Density-matrix conditions for an eight-site piece of the triangular lattice in the Hubbard model

The sites, with one orbital each, lie on a triangular grid:

   1   2
 3   4   5   6
       7   8

The 13 nearest-neighbour bonds are 1–2, 3–4–5–6, 7–8, 1–3, 1–4, 2–4, 2–5, 4–7, 5–7, 5–8 and 6–8. The Hamiltonian is H = −t Σ hᵢⱼ + U Σ nᵢ↑nᵢ↓, where hᵢⱼ = Σσ (c†ᵢσ cⱼσ + h.c.) hops along a bond. Here t = −1 and U = 3, so energies are in units of |t|.

We bound E₀, the lowest energy of this finite lattice model with eight electrons and any spin, by minimizing ⟨H⟩ under conditions that every two-electron density matrix obeys. The dual solutions are verified in interval arithmetic.

Bounds are rounded outwards (lower ones down, upper ones up, after a tiny safety margin that can shift even round values). Gaps, gains and their percentages come from the printed numbers.

The one-electron levels are −1.931, −1.827, −1.338, −0.800, 0.182, 0.209, 1.956 and 3.549, so eight free electrons close a shell below a gap of 0.982. The best determinant found, which breaks spin symmetry with |n↑ − n↓| up to 0.59, gives E₀ ≤ −5.821 and a Lanczos vector of spin 0 over 4900 determinants gives E₀ ≤ −6.723, a correlation energy of 0.902.

Averaged over spin rotations and the symmetry (1↔8, 2↔7, 3↔6, 4↔5), the one- and two-electron density matrices have 580 distinct entries, which fix ⟨H⟩ and are tied by ⟨Σnᵢ⟩ = 8 and ⟨c†c(Σnᵢ − 8)⟩ = 0. Condition D asks for ⟨A†A⟩ ≥ 0 for every combination A of products cc, which gives blocks of 36 singlet and 28 triplet pairs. Alone, it lets all 28 electron pairs take the ground state of two electrons with the one-body terms divided by 7. That energy is at least −0.5090 for a singlet and −0.5369 for a triplet, so E₀ ≥ 28×(−0.5369) = −15.0332. This puts 4.00 electrons in one orbital.

Q does the same for c†c†, and G for c†c less a constant, with 64 charge and 64 spin operators. T1 and T2 ask for ⟨A†A + AA†⟩ ≥ 0 with A made of ccc or of c†cc, in which three-electron terms cancel; T2 has 512 spin-½ and 224 spin-3/2 operators. Symmetry splits the blocks further.

conditions | largest block | seconds | E₀ ≥ | gap/correlation energy
DQ | 20 | 0.3 | −8.261 | 171%
DG | 32 | 0.5 | −7.209 | 54%
DQG | 32 | 0.8 | −7.138 | 46%
DQG + T1 | 84 | 1.8 | −6.900 | 20%
DQG + T2 terms within a bond | 43 | 0.8 | −7.136 | 46%
DQG + T2 terms on any two sites | 88 | 1.4 | −7.021 | 33%
DQG + T1 + T2 | 256 | 20 | −6.816 | 10%

The optima found violate the missing conditions by these lowest eigenvalues, for A with a unit vector of coefficients over distinct products of spin orbitals.

optimum | Q (singlet, triplet) | G (charge, spin) | T1 (spin ½, 3/2) | T2 (spin ½, 3/2)
D | −3.0, −1.0 | −12, −2.7 | −3.0, −1.0 | −12, −2.7
DQ | imposed | −0.32, −0.32 | −0.12, −0.075 | −0.43, −0.39
DG | −0.054, −0.019 | imposed | −0.070, −0.030 | −0.088, −0.052
DQG | imposed | imposed | −0.048, −0.016 | −0.068, −0.043
DQG + T1 | imposed | imposed | imposed | −0.014, −0.012

A most violated T2 operator at the DQG optimum has 1%, 53% and 46% of its weight on one, two and three sites. Of the 0.322 that T1 and T2 gain together, T1 alone brings 74% and T2 within bonds 1%. Taking one block out of DQG lowers its unrounded bound by 0.213 for G's spin block, 0.064 for D's singlets, 0.058 for Q's singlets, 0.049 for G's charge block, 0.004 for D's triplets and 0.002 for Q's triplets. Some of the uncertified optimal moments compare with the symmetry-averaged trial state's as follows.

moment | DQ | DQG | all five | trial state
⟨n₁⟩ | 1.028 | 1.029 | 1.034 | 1.037
⟨n₂⟩ | 0.939 | 0.932 | 0.919 | 0.910
⟨n₃⟩ | 0.971 | 0.963 | 0.969 | 0.973
⟨n₄⟩ | 1.062 | 1.076 | 1.078 | 1.081
⟨n₁↑n₁↓⟩ | 0.099 | 0.139 | 0.163 | 0.173
⟨n₂↑n₂↓⟩ | 0.057 | 0.099 | 0.113 | 0.118
⟨n₃↑n₃↓⟩ | 0.066 | 0.096 | 0.115 | 0.123
⟨n₄↑n₄↓⟩ | 0.127 | 0.184 | 0.213 | 0.227
⟨h₁₂⟩ | −0.689 | −0.735 | −0.738 | −0.723
⟨h₁₃⟩ | −1.275 | −1.131 | −1.194 | −1.247
⟨h₁₄⟩ | −0.594 | −0.616 | −0.608 | −0.600
⟨h₂₄⟩ | −0.572 | −0.628 | −0.588 | −0.581
⟨h₂₅⟩ | −1.093 | −1.000 | −1.076 | −1.120
⟨S₁·S₂⟩ | −0.170 | −0.110 | −0.096 | −0.081
⟨S₁·S₃⟩ | −0.621 | −0.305 | −0.319 | −0.334
⟨S₁·S₄⟩ | −0.113 | −0.046 | −0.032 | −0.020
⟨S₂·S₄⟩ | −0.087 | −0.060 | −0.045 | −0.035
natural occupation 3 | 1.871 | 1.836 | 1.852 | 1.869
natural occupation 4 | 1.849 | 1.696 | 1.739 | 1.793
natural occupation 5 | 0.151 | 0.306 | 0.277 | 0.232
natural occupation 6 | 0.151 | 0.194 | 0.179 | 0.141

As U varies, the first three rungs give these lower bounds.

U | best determinant | trial spin | E₀ ≤ | DQ | DG | DQG | last gap/correlation energy
−4 | −21.464 | 0 | −22.281 | −112.001 | −22.675 | −22.643 | 44%
1 | −9.710 | 0 | −9.825 | −10.149 | −9.877 | −9.870 | 39%
2 | −7.661 | 0 | −8.138 | −9.058 | −8.361 | −8.327 | 40%
4 | −4.561 | 0 | −5.572 | −7.638 | −6.326 | −6.226 | 65%
8 | −2.450 | 0 | −3.137 | −6.013 | −4.198 | −4.069 | 136%
16 | −1.245 | 0 | −1.673 | −4.361 | −2.440 | −2.348 | 158%